Pair binding on a seven-site cluster with 10 bonds in the repulsive Hubbard model, over a range of U

The seven sites have one orbital each, and the 10 bonds are 1–2–3–4–5–6, 1–7, 2–4, 3–6, 3–7 and 4–7. The Hamiltonian is H = −t Σ hᵢⱼ + U Σ nᵢ↑nᵢ↓, where hᵢⱼ = Σσ (c†ᵢσ cⱼσ + h.c.) hops along a bond. Here t = 1, so energies are in units of t.

E(N) is the lowest energy of this finite model with N electrons, and Δ = E(6) + E(4) − 2E(5) is negative when a pair binds. What is its sign throughout 3 ≤ U ≤ 6?

Lower bounds are rounded down, intervals where Δ's sign is proved are rounded inwards, and those that contain a change of sign outwards. Percentages come from the printed intervals.

The one-electron levels are −3.103, −1.146, 0 (three times), 2 and 2.249, so five free electrons leave an open shell, with one in the three orbitals at 0. Values on a grid prove nothing in between, but each E is a minimum of functions linear in U, and so is concave. It therefore lies above the chord through any two lower bounds, between their points, and below the straight line ⟨H(U)⟩ of any one trial state, whose slope is that state's number of doubly occupied sites. The lower bounds below come from verified Cholesky factorizations (the numbers of multiplets are 441 for N = 4, 735 for N = 5 and 1225 for N = 6; 1.8 s in all), and the lines from the lowest state at each point, rounded upwards.

U | E(4) ≥ | line above E(4) | E(5) ≥ | line above E(5) | E(6) ≥ | line above E(6)
3 | −7.2892 | −8.0847 + 0.2652U | −6.7225 | −7.932 + 0.4033U | −6.1469 | −7.6939 + 0.5157U
3.2 | −7.2375 | −8.0457 + 0.2527U | −6.6437 | −7.8738 + 0.3845U | −6.0463 | −7.6162 + 0.4907U
3.5 | −7.1644 | −7.9874 + 0.2352U | −6.5324 | −7.7858 + 0.3582U | −5.9044 | −7.5002 + 0.456U
3.75 | −7.1072 | −7.9391 + 0.2219U | −6.4454 | −7.7122 + 0.3379U | −5.7937 | −7.4045 + 0.4296U
4 | −7.0534 | −7.8913 + 0.2096U | −6.3634 | −7.6388 + 0.3189U | −5.6894 | −7.3101 + 0.4053U
4.5 | −6.9542 | −7.7978 + 0.1875U | −6.2126 | −7.494 + 0.2848U | −5.4979 | −7.1263 + 0.3619U
5 | −6.8654 | −7.7077 + 0.1685U | −6.0863 | −7.2446 + 0.2317U | −5.3265 | −6.9501 + 0.3248U
5.5 | −6.7853 | −7.6214 + 0.1521U | −5.9767 | −7.1173 + 0.2074U | −5.1724 | −6.7823 + 0.2928U
6 | −6.7130 | −7.5393 + 0.1378U | −5.8783 | −6.9976 + 0.1866U | −5.0331 | −6.6229 + 0.265U

The lines above the mean of E(4) and E(6) from U = 5 and 5.5 meet at U ≈ 5.250, at a height of −6.0340. The rival chord, under E(5), is at −6.0315 there and clears both ends too, so Δ < 0 on that whole interval. Between U = 6 and 5.5, the chord under the mean of E(4) and E(6) minus the line −6.9976 + 0.1866U above E(5) goes from 0.00495 to −0.00755, which gives Δ > 0 from 6 down to 5.81. Between U = 3.5 and 3.2, the chord under E(5) minus the line −7.7438 + 0.3456U above the mean of E(4) and E(6) goes from 0.0018 to −0.00582, which gives Δ < 0 from 3.5 down to 3.43. The points were chosen one at a time, each near the middle of a stretch that was still open, skipping any where Δ is numerically near 0 at both ends. Using every interval's chords and the lines from its two ends, they decide this much:

point added | proved | share of the range left open
3 and 6 | Δ > 0 on (3, 3.03) and (5.95, 6) | 97%
4 | Δ > 0 on (3, 3.07) and (5.93, 6); Δ < 0 on (3.86, 4.11) | 87%
5 | Δ > 0 on (3, 3.07) and (5.87, 6); Δ < 0 on (3.86, 4.24) and (4.7, 5.24) | 63%
3.5 | Δ > 0 on (3, 3.11) and (5.87, 6); Δ < 0 on (3.45, 3.73), (3.76, 4.24) and (4.7, 5.24) | 49%
5.5 | Δ > 0 on (3, 3.11) and (5.81, 6); Δ < 0 on (3.45, 3.73), (3.76, 4.24) and (4.7, 5.56) | 36%
4.5 | Δ > 0 on (3, 3.11) and (5.81, 6); Δ < 0 on (3.45, 3.73) and (3.76, 5.56) | 21%
3.2 | Δ > 0 on (3, 3.25) and (5.81, 6); Δ < 0 on (3.43, 3.73) and (3.76, 5.56) | 15%
3.75 | Δ > 0 on (3, 3.25) and (5.81, 6); Δ < 0 on (3.43, 5.56) | 14%

Δ changes sign somewhere in 3.25 ≤ U ≤ 3.43. Δ changes sign somewhere in 5.56 ≤ U ≤ 5.81. Repulsion alone thus binds a pair here: at U = 4.5, two copies of the cluster gain at least 0.0266 (in units of t) by holding 4 and 6 electrons instead of 5 each.